Ground-state bootstrap of a triangle of double wells

On the whole of ℝ³, with ħ = 1, H = ½(p_x² + p_y² + p_z²) + V and
  V = −0.5(x² + y² + z²) + (x⁴ + y⁴ + z⁴) + 2(xy + xz + yz) − 0.5x.
Bound the ground energy E₀ on both sides.

Bounds, including derived ones, are rounded outwards (lower ones down, upper ones up). Widths, growth factors and percentages come from the printed numbers.

Expanded, V = x⁴ + y⁴ + z⁴ − 0.5x² + 2xy + 2xz − 0.5y² + 2yz − 0.5z² − 0.5x. The ground state is invariant under (y, z) → (z, y). The partial derivatives of V are
  V_x = 4x³ − x + 2y + 2z − 0.5
  V_y = 4y³ + 2x − y + 2z
  V_z = 4z³ + 2x + 2y − z
Stationarity, ⟨[H, O]⟩ = 0, gives
  O = xp_x: ⟨p_x²⟩ = 4⟨x⁴⟩ − ⟨x²⟩ + 2⟨xy⟩ + 2⟨xz⟩ − 0.5⟨x⟩
  O = yp_y: ⟨p_y²⟩ = 4⟨y⁴⟩ + 2⟨xy⟩ − ⟨y²⟩ + 2⟨yz⟩
  O = p_x: 4⟨x³⟩ − ⟨x⟩ + 2⟨y⟩ + 2⟨z⟩ − 0.5 = 0
  O = p_y: 4⟨y³⟩ + 2⟨x⟩ − ⟨y⟩ + 2⟨z⟩ = 0
  O = xp_y − yp_x: −4⟨x³y⟩ + 4⟨xy³⟩ + 2⟨x²⟩ + 2⟨xz⟩ − 2⟨y²⟩ − 2⟨yz⟩ + 0.5⟨y⟩ = 0
So E₀ = ⟨ε⟩, with ε = 3x⁴ + 3y⁴ + 3z⁴ − x² + 4xy + 4xz − y² + 4yz − z² − 0.75x.

Every state has ⟨O†O⟩ ≥ 0, and the ground state also has ⟨O†[H, O]⟩ ≥ 0, as O cannot lower its energy. For O = ∂_x + W, with a polynomial W, these are ⟨P⟩ ≥ 0 and ⟨N⟩ ≥ 0, where
  P = xV_x + W² − W_x, N = ½V_xx − 2WV_x + 0.5|∇W|², and likewise in the other variables.

From below:
  O = ∂_x − 0.4 + x + 0.6y + 0.6z + 0.4x² − 0.1yz: P₁ = 4.16x⁴ − 0.08x²yz + 0.01y²z² + 0.8x³ + 0.48x²y + 0.48x²z − 0.2xyz − 0.12y²z − 0.12yz² − 0.32x² + 3.2xy + 3.2xz + 0.36y² + 0.8yz + 0.36z² − 2.1x − 0.48y − 0.48z − 0.84
  O = ∂_y + 0.1 + 0.6x + 1.1y + 0.6z − 0.1x² − 0.1y²: P₂ = 0.01x⁴ + 0.02x²y² + 4.01y⁴ − 0.12x³ − 0.22x²y − 0.12x²z − 0.12xy² − 0.22y³ − 0.12y²z + 0.34x² + 3.32xy + 0.72xz + 0.19y² + 3.32yz + 0.36z² + 0.12x + 0.42y + 0.12z − 1.09
  O = ∂_z + 0.1 + 0.6x + 0.6y + 1.1z − 0.1x² − 0.1z²: P₃ = 0.01x⁴ + 0.02x²z² + 4.01z⁴ − 0.12x³ − 0.12x²y − 0.22x²z − 0.12xz² − 0.12yz² − 0.22z³ + 0.34x² + 0.72xy + 3.32xz + 0.36y² + 3.32yz + 0.19z² + 0.12x + 0.12y + 0.42z − 1.09
  ε − 0.5P₁ − 0.5P₂ − 0.5P₃ = 0.91x⁴ − 0.01x²y² + 0.04x²yz − 0.01x²z² + 0.995y⁴ − 0.005y²z² + 0.995z⁴ − 0.28x³ − 0.07x²y − 0.07x²z + 0.06xy² + 0.1xyz + 0.06xz² + 0.11y³ + 0.12y²z + 0.12yz² + 0.11z³ − 1.18x² + 0.38xy + 0.38xz − 1.455y² + 0.28yz − 1.455z² + 0.18x − 0.03y − 0.03z + 1.51
This is −0.4 plus a sum of squares, whose exact Gram matrix has size 10.
Hence E₀ ≥ −0.4.

From above:
  O = ∂_x + 2.9x + 0.2y + 0.2z: N₄ = −23.2x⁴ − 1.6x³y − 1.6x³z + 11.8x² − 11.2xy − 11.2xz − 0.8y² − 1.6yz − 0.8z² + 2.9x + 0.2y + 0.2z + 3.745
  O = ∂_y + 0.2x + 2.7y + 0.3z: N₅ = −1.6xy³ − 21.6y⁴ − 2.4y³z − 0.8x² − 10.4xy − 2xz + 11.4y² − 10.2yz − 1.2z² + 3.21
  O = ∂_z + 0.2x + 0.3y + 2.7z: N₆ = −1.6xz³ − 2.4yz³ − 21.6z⁴ − 0.8x² − 2xy − 10.4xz − 1.2y² − 10.2yz + 11.4z² + 3.21
  −ε − 0.15N₄ − 0.16N₅ − 0.16N₆ − 0.08V_x + 0.01V_y + 0.01V_z = 0.48x⁴ + 0.24x³y + 0.24x³z + 0.256xy³ + 0.256xz³ + 0.456y⁴ + 0.384y³z + 0.384yz³ + 0.456z⁴ − 0.32x³ + 0.04y³ + 0.04z³ − 0.514x² − 0.336xy − 0.336xz − 0.512y² − 0.496yz − 0.512z² + 0.435x − 0.18y − 0.18z − 1.54895
This is −2.5 plus a sum of squares, whose exact Gram matrix has size 10.
Hence E₀ ≤ 2.5.

Give weight 1 to x, y and z and weight 2 to each momentum. Both conditions, for all O up to a total weight, and stationarity, for products of two such O, form a semidefinite program in the moments. Its least and greatest ⟨H⟩ bound E₀, and its duals are checked exactly. The width between the bounds is relative to the zero-point energy, E₀ − min V ≈ 2.93.

constraints | free moments | lower | upper | width | seconds
⟨V⟩ with position moments only | 21 | −1.8339 | none | — | 0.03
weight 2, without ⟨O†[H, O]⟩ ≥ 0 | 18 | −0.24 | none | — | 0.03
weight 2 (13 operators) | 28 | −0.24 | 2.14 | 0.81 | 0.04
weight 3 (32 operators) | 78 | 1.055 | 1.42 | 0.12 | 0.4
weight 4 (71 operators) | 149 | 1.09720 | 1.123 | 0.0088 | 6
weight 5 (140 operators) | 297 | 1.0977676 | 1.09793 | 5.5×10⁻⁵ | 81

Trial states give E₀ ≤ 1.38 (Hartree product) and E₀ ≤ 1.0977719 (24 oscillator states a variable). The bootstrap's upper bound passes the first at weight 4.

With constraints left out at weight 3, each bound's distance from the opposite end of the best interval, [1.0977676, 1.0977719], grows by the factor in brackets:

restriction | lower | upper
momenta appear in no product | 1.036 (×1.4) | 2.01 (×2.8)
no O above weight 2 mixes variables | 1.034 (×1.5) | 1.49 (×1.2)
⟨O†O⟩ only without momenta | −1.38 (×58) | 2.02 (×2.9)
⟨O†O⟩ only to weight 2 | −0.24 (×31) | 2.13 (×3.2)
no O of weight 3 acts on y or z | 0.18 (×21) | 1.89 (×2.5)

The same constraints bound other means. The further columns are uncertified.

mean of | certified at weight 3 | a loose optimum at weight 2, without ⟨O†[H, O]⟩ ≥ 0 | Hartree product state
x | [0.13, 0.54] | 0.066 | 0.52
y | [−0.26, −0.01] | −0.013 | −0.24
x² | [0.42, 0.63] | 0.78 | 0.52
y² | [0.37, 0.53] | 0.78 | 0.37
xy | [−0.25, −0.10] | −0.28 | −0.12
yz | [−0.23, 0.02] | −0.29 | 0.057
x⁴ | [0.45, 0.76] | 0.62 | 0.59
p_x² | [0.85, 1.20] | 0.55 | 1.07

The covariance of x and y is in [−0.25, 0.05], which leaves its sign open. A Gaussian with variances 0.23, 0.29 and 0.29, centred at (0.49, −0.21, −0.21), gives E₀ ≤ 1.478, above the best upper bound by 13% of the zero-point energy. The harmonic approximation min V + ½Σω, with min V ≈ −1.834 and ω ≈ 1.68, 2.35, 3.60, gives 1.981, which is provably too high.